Three-index conditions on a few orbitals: TeH⁻ at 3.4 Å, (6e, 6o)

The bond is stretched from 1.68 to 3.4 Å. H is the Coulomb Hamiltonian of 6 electrons in the 6 natural orbitals of a ¹A₁ CASSCF/def2-SVP (core potential on Te) solution, with 10 inner orbitals (5 a₁, 1 a₂, 2 b₁, 2 b₂) kept full. This finite model is defined by its integrals in double precision, and its lower bounds say nothing about the continuum.

Orbitals (C2v labels; main atomic weights; outer means beyond the valence shells):
1 (b₁), 2 (b₂): Te 5pπ
3 (a₁): σ; H 1s 55%, Te 5p 44%
4 (a₁): σ*; Te 5p 54%, H 1s 44%
5 (a₁), 6 (a₂): outer Te dδ

The determinant Φ with occupations |222000⟩ lies at −267.4302 hartree. E is H's lowest singlet eigenvalue, in millihartree (mEh) from there, and −E will be called the correlation energy. On which orbitals must T1 and T2′ be imposed to mend the DQG lower bound?

Energy bounds are rounded outwards (lower ones down, upper ones up). The gaps and percentages that follow come from the printed numbers.

⟨H⟩ is linear in the one- and two-electron density matrices (the moments), so its minimum under conditions that every state obeys is a lower bound, here certified in interval arithmetic. The minimizing moments are called the optimum. With annihilators a, occupations n = a†a and their total N, ⟨B†B⟩ ≥ 0 for any linear combination B of monomials aa (D), a†a† (Q) or a†a (G). For aaa (T1) or a†aa (T2), the three-electron terms cancel in ⟨B†B + BB†⟩ ≥ 0. T2′ is ⟨B†B + CC†⟩ ≥ 0, where C is of type a†aa and B adds single annihilators to it. The moments are spin-invariant, and obey the sum rules ⟨X(N − 6)⟩ = ⟨XS_z⟩ = 0 for X = 1 or a†a.

Full CI (55 ¹A₁ functions) gives a state Ψ with the leading weights |222000⟩ 0.719, |220200⟩ 0.267, |112011⟩ 0.0043, |110211⟩ 0.0016, |202020⟩ 0.0014, |022020⟩ 0.0014 and occupations 1.986, 1.986, 1.459, 0.542, 0.014, 0.014. Ψ proves E ≤ −116.4244 and is numerically exact, so a lower bound's gap to that is its own slack. DQG gives E ≥ −117.889 in 0.1 s, a gap of 1.4646 mEh, or 1.3% of the correlation energy.

Restricted to k orbitals, T1 and T2′ are matrices with one row for each operator, or k(2k² − k + 1) spin-adapted rows. The DQG optimum, with (uncertified) occupations 1.974, 1.974, 1.465, 0.559, 0.014, 0.014, violates them by over 10⁻⁵ on 7 of the 15 pairs, 17 of the 20 triples and 15 of the 15 quadruples of orbitals. An eigenvalue is the least value of a condition's mean square over B with coefficients of norm 1. Each line below adds the conditions on one of the most violated sets to DQG, or on all sets of a size at once, as separate matrices.
orbitals | rows | lowest eigenvalue | E ≥ | DQG gap closed
{3,4} | 14 | −0.0062 | −117.380 | 35%
{3,5} | 14 | −0.0025 | −117.881 | 0.5%
{3,4,5} | 48 | −0.0065 | −117.353 | 37%
{3,4,6} | 48 | −0.0065 | −117.353 | 37%
{1,3,4} | 48 | −0.0064 | −117.358 | 36%
{1,3,4,5} | 116 | −0.0070 | −117.334 | 38%
{2,3,4,5} | 116 | −0.0070 | −117.334 | 38%
{1,3,4,6} | 116 | −0.0070 | −117.340 | 37%
{2,3,4,6} | 116 | −0.0070 | −117.340 | 37%
all pairs | 210 | – | −117.380 | 35%
all triples | 960 | – | −117.100 | 54%
all quadruples | 1740 | – | −116.783 | 76%

Now grow the best of those quadruples, 1 [Te 5pπ], 3 [σ], 4 [σ*] and 5 [outer Te dδ], by adding each time the orbital that exposes the lowest eigenvalue. The DQG optimum violates T1 on the set. Take B₁ = a₅↑a₄↓a₁↑ and B₂ = a₅↑a₃↓a₁↑ (braces are anticommutators).
rounded mean of | Ψ | DQG
{B₁†, B₁} = n₁↑n₄↓n₅↑ + (1−n₁↑)(1−n₄↓)(1−n₅↑) = 1 − n₁↑ − n₄↓ − n₅↑ + n₁↑n₄↓ + n₁↑n₅↑ + n₄↓n₅↑ | 0.0024 | 0.0041
{B₂†, B₂} = n₁↑n₃↓n₅↑ + (1−n₁↑)(1−n₃↓)(1−n₅↑) | 0.0024 | 0.0026
{B₁†, B₂} = [n₁↑n₅↑ − (1−n₁↑)(1−n₅↑)]a†₄↓a₃↓ = −(1 − n₁↑ − n₅↑)a†₄↓a₃↓ | 0.0000 | 0.0044
In the last column the cross term's size exceeds the Cauchy–Schwarz limit √(0.0041×0.0026) = 0.0033. For B = B₁ − B₂, ⟨B†B + BB†⟩ = 0.0041 + 0.0026 − 2×0.0044 = −0.0021, against 0.0048 in Ψ.
The DQG optimum violates T2′ on the set. Take B₁ = a†₄↓a₄↑a₃↑ and B₂ = a†₃↓a₄↑a₃↑.
rounded mean of | Ψ | DQG
{B₁†, B₁} = n₃↑n₄↑(1−n₄↓) + (1−n₃↑)(1−n₄↑)n₄↓ = n₄↓ + n₃↑n₄↑ − n₃↑n₄↓ − n₄↑n₄↓ | 0.000 | 0.004
{B₂†, B₂} = n₃↑(1−n₃↓)n₄↑ + (1−n₃↑)n₃↓(1−n₄↑) | 0.000 | 0.001
{B₁†, B₂} = −[n₃↑n₄↑ − (1−n₃↑)(1−n₄↑)]a†₃↓a₄↓ = (1 − n₃↑ − n₄↑)a†₃↓a₄↓ | 0.000 | 0.009
In the last column the cross term's size exceeds the Cauchy–Schwarz limit √(0.004×0.001) = 0.002. For B = B₁ − B₂, ⟨B†B + BB†⟩ = 0.004 + 0.001 − 2×0.009 = −0.013, against 0.000 in Ψ. With 116 rows on {1,3,4,5} (0.3 s), E ≥ −117.334: 38% of the DQG gap is closed.

Adding orbital 2 or 6 would expose an eigenvalue of −0.0020 or −0.0021, so 6 [outer Te dδ] is next. The previous optimum violates T1 on the enlarged set. Take B₁ = a₆↓a₄↑a₃↑ and B₂ = a₆↑a₄↓a₃↑.
rounded mean of | Ψ | optimum
{B₁†, B₁} = n₃↑n₄↑n₆↓ + (1−n₃↑)(1−n₄↑)(1−n₆↓) = 1 − n₃↑ − n₄↑ − n₆↓ + n₃↑n₄↑ + n₃↑n₆↓ + n₄↑n₆↓ | 0.00001 | 0.00064
{B₂†, B₂} = n₃↑n₄↓n₆↑ + (1−n₃↑)(1−n₄↓)(1−n₆↑) | 0.00001 | 0.00017
{B₁†, B₂} = [n₃↑ + (1−n₃↑)]a†₄↑a†₆↓a₆↑a₄↓ = a†₄↑a†₆↓a₆↑a₄↓ | −0.00001 | 0.00077
In the last column the cross term's size exceeds the Cauchy–Schwarz limit √(0.00064×0.00017) = 0.00033. For B = B₁ − B₂, ⟨B†B + BB†⟩ = 0.00064 + 0.00017 − 2×0.00077 = −0.00073, against 0.00004 in Ψ.
The previous optimum violates T2′ on the enlarged set. Take B₁ = a†₆↓a₆↑a₁↑ and B₂ = a†₅↓a₅↑a₁↑.
rounded mean of | Ψ | optimum
{B₁†, B₁} = n₁↑n₆↑(1−n₆↓) + (1−n₁↑)(1−n₆↑)n₆↓ = n₆↓ + n₁↑n₆↑ − n₁↑n₆↓ − n₆↑n₆↓ | 0.00098 | 0.00080
{B₂†, B₂} = n₁↑n₅↑(1−n₅↓) + (1−n₁↑)(1−n₅↑)n₅↓ | 0.00098 | 0.00044
{B₁†, B₂} = [n₁↑ + (1−n₁↑)]a†₅↓a†₆↑a₆↓a₅↑ = a†₅↓a†₆↑a₆↓a₅↑ | 0.00097 | 0.00097
In the last column the cross term's size exceeds the Cauchy–Schwarz limit √(0.00080×0.00044) = 0.00059. For B = B₁ − B₂, ⟨B†B + BB†⟩ = 0.00080 + 0.00044 − 2×0.00097 = −0.00070, against 0.00002 in Ψ. With 230 rows on {1,3,4,5,6} (0.5 s), E ≥ −117.214: 46% of the DQG gap is closed.

Orbital 2 [Te 5pπ] comes last. The previous optimum violates T1 on the enlarged set. Take B₁ = a₆↑a₂↓a₂↑ and B₂ = a₆↑a₁↓a₁↑.
rounded mean of | Ψ | optimum
{B₁†, B₁} = n₂↑n₂↓n₆↑ + (1−n₂↑)(1−n₂↓)(1−n₆↑) = 1 − n₂↑ − n₂↓ − n₆↑ + n₂↑n₂↓ + n₂↑n₆↑ + n₂↓n₆↑ | 0.0042 | 0.0039
{B₂†, B₂} = n₁↑n₁↓n₆↑ + (1−n₁↑)(1−n₁↓)(1−n₆↑) | 0.0042 | 0.0033
{B₁†, B₂} = [n₆↑ + (1−n₆↑)]a†₂↑a†₂↓a₁↓a₁↑ = a†₂↑a†₂↓a₁↓a₁↑ | 0.0042 | 0.0044
In the last column the cross term's size exceeds the Cauchy–Schwarz limit √(0.0039×0.0033) = 0.0036. For B = B₁ − B₂, ⟨B†B + BB†⟩ = 0.0039 + 0.0033 − 2×0.0044 = −0.0016, against 0.0000 in Ψ.
The previous optimum violates T2′ on the enlarged set. Take B₁ = a†₅↓a₆↑a₁↑ and B₂ = a†₅↓a₅↑a₂↑.
rounded mean of | Ψ | optimum
{B₁†, B₁} = n₁↑(1−n₅↓)n₆↑ + (1−n₁↑)n₅↓(1−n₆↑) = n₅↓ − n₁↑n₅↓ + n₁↑n₆↑ − n₅↓n₆↑ | 0.00391 | 0.00389
{B₂†, B₂} = n₂↑n₅↑(1−n₅↓) + (1−n₂↑)(1−n₅↑)n₅↓ | 0.00098 | 0.00085
{B₁†, B₂} = [(1−n₅↓) + n₅↓]a†₁↑a†₆↑a₅↑a₂↑ = a†₁↑a†₆↑a₅↑a₂↑ | −0.00195 | −0.00210
In the last column the cross term's size exceeds the Cauchy–Schwarz limit √(0.00389×0.00085) = 0.00182. For B = B₁ + 2B₂, ⟨B†B + BB†⟩ = 0.00389 + 4×0.00085 − 4×0.00210 = −0.00111, against 0.00003 in Ψ. With 402 rows on {1,2,3,4,5,6} (0.7 s), E ≥ −116.4435: 99% of the DQG gap is closed, and 0.0191 mEh (0.016% of the correlation energy) is left.

Leaving one orbital out loses part of the full gain, from DQG to T1 and T2′ on all orbitals:
orbital | occupation in Ψ | E ≥ | share of the full gain lost
1 [Te 5pπ] | 1.986 | −117.214 | 53%
2 [Te 5pπ] | 1.986 | −117.214 | 53%
3 [σ] | 1.459 | −117.001 | 39%
4 [σ*] | 0.542 | −117.072 | 43%
5 [outer Te dδ] | 0.014 | −117.186 | 51%
6 [outer Te dδ] | 0.014 | −117.186 | 51%